The magnetization curve of the spin-½ Heisenberg kagome strip

Each cell n ∈ ℤ has spins aₙ, bₙ, cₙ, dₙ and fₙ of length ½ (ħ = 1), and

H = H₀ − h Sᶻ_total, with H₀ = Σₙ [aₙ·cₙ + bₙ·cₙ + cₙ·dₙ + cₙ·fₙ + aₙ·dₙ + bₙ·fₙ + 0.5 (dₙ·aₙ₊₁ + fₙ·bₙ₊₁)].

Bound M, the ground state's Sᶻ per cell, for h ≥ 0.

Bounds on energies, M and h are rounded outwards (lower ones down, upper ones up). Widths come from the printed bounds.

Let e(h) be the ground-state energy per cell. At h = 2.25, the translates of

K = a₁·c₁ + b₁·c₁ + c₁·d₁ + c₁·f₁ + a₁·d₁ + b₁·f₁ + 0.5 d₁·a₂ + 0.5 f₁·b₂ − 1.98 aᶻ₁ − 0.27 aᶻ₂ − 1.98 bᶻ₁ − 0.27 bᶻ₂ − 2.25 cᶻ₁ − 2.25 dᶻ₁ − 2.25 fᶻ₁

add up to H. The lowest sectors of K begin at −4.167 for total Sᶻ = ½ (35 states), −4.209 for 3/2 (21), −4.205 for 5/2 (7) and −3.875 for 7/2 (1). So e(2.25) ≥ −4.209.

Below, L ≤ e comes in the same way from clusters of up to ten spins, with the best added operator that cancels between translates. These are separate certificates, which are not printed, and L(2.25) = −4.18405 improves on the bound from K. A matrix-product state with ⟨H₀⟩ ≤ ε and magnetization m (both rounded safely) gives e ≤ U = ε − hm, rounded up. Reversing all spins shows that M ≥ 0 for h > 0. A ground state at h is a trial state at h′, so (h′ − h)M ≤ U(h) − L(h′), and the best h′ on each side gives the last column. A cluster certificate proves M = 2.5 for h > 2.619.

h | ε | m | U | L | proved M
0 | −1.7713 | 0 | −1.7713 | −1.884 | within ±0.41
0.25 | −1.7347 | 0.2282 | −1.7917 | −1.898 | 0 to 0.66
0.5 | −1.6457 | 0.5 | −1.8957 | −1.976 | 0.02 to 0.86
0.75 | −1.4751 | 0.7797 | −2.0598 | −2.119 | 0.33 to 1.06
1 | −0.9289 | 1.38 | −2.3089 | −2.324 | 0.75 to 1.50
1.25 | −0.80861 | 1.5 | −2.68361 | −2.6839 | 1.438 to 1.501
1.5 | −0.80861 | 1.5 | −3.05861 | −3.05887 | 1.4988 to 1.5006
1.75 | −0.80861 | 1.5 | −3.43361 | −3.43387 | 1.4994 to 1.5009
2 | −0.80861 | 1.5 | −3.80861 | −3.8089 | 1.4996 to 1.5018
2.25 | −0.80861 | 1.5 | −4.18361 | −4.18405 | 1.499 to 1.525
2.5 | −0.3989 | 1.6642 | −4.5594 | −4.5648 | 1.50 to 2.27
2.75 | 1.75 | 2.5 | −5.125 | −5.125 | 2.5

The trial energy −0.80861 − 1.5h exceeds L(1.25) by at most 0.00029 and L(2.25) by at most 0.00044, so 1.5 − 0.00029/(h − 1.25) ≤ M ≤ 1.5 + 0.00044/(2.25 − h) in between. For 1.5 ≤ h ≤ 2, this keeps M within 1.4988 to 1.5018, where 3/2 is 3/5 of saturation. The trial state at h = 1.25 has, averaged over n, ⟨aᶻₙ⟩ = 0.440, ⟨bᶻₙ⟩ = 0.440, ⟨cᶻₙ⟩ = −0.260, ⟨dᶻₙ⟩ = 0.440, ⟨fᶻₙ⟩ = 0.440, ⟨aₙ·cₙ⟩ = −0.371, ⟨bₙ·cₙ⟩ = −0.371, ⟨cₙ·dₙ⟩ = −0.371, ⟨cₙ·fₙ⟩ = −0.371, ⟨aₙ·dₙ⟩ = 0.249, ⟨bₙ·fₙ⟩ = 0.249, ⟨dₙ·aₙ₊₁⟩ = 0.178 and ⟨fₙ·bₙ₊₁⟩ = 0.178.

At h = 1.75, the rows 1.25 and 2.25 give (−2.6839 + 3.43361)/0.5 ≤ M ≤ (−3.43361 + 4.18405)/0.5. That interval depends on the cluster (a run of sites in the order a₁, b₁, c₁, d₁, f₁, a₂, …) as follows. The row a₁…b₂ beats the −4.209 of K on the same cluster, because K has only simple weights and no other added operator.

best of up to three clusters of each length, by the sum of both L | L(1.25) | L(2.25) | M(1.75) | width, as a part of saturation | time
a₁…b₂ | −2.694 | −4.206 | 1.479 to 1.545 | 2.6% | 0.2 s
a₁…c₂ | −2.6935 | −4.1858 | 1.480 to 1.505 | 1.0% | 0.5 s
c₁…a₃ | −2.6879 | −4.18446 | 1.491 to 1.502 | 0.44% | 2 s
first table (up to 10 spins) | −2.6839 | −4.18405 | 1.4994 to 1.5009 | 0.060% | 9 s

The rounded table can't prove an exactly flat plateau, but it limits how wide one can be. A state of magnetization M has ⟨H₀⟩ ≥ L + hM for every row of the first table. To be a ground state it must lie at or below every trial energy, which is possible only between the fields listed here for chosen values of M.

M | ⟨H₀⟩ ≥ | lowest h | highest h
1/2 | −1.726 | (−1.726 + 1.7713)/0.5 ≥ 0.09 | (−1.4751 + 1.726)/(0.7797 − 0.5) ≤ 0.90
3/2 | −0.80887 | (−0.80887 + 0.9289)/(1.5 − 1.38) ≥ 1.00 | (−0.3989 + 0.80887)/(1.6642 − 1.5) ≤ 2.50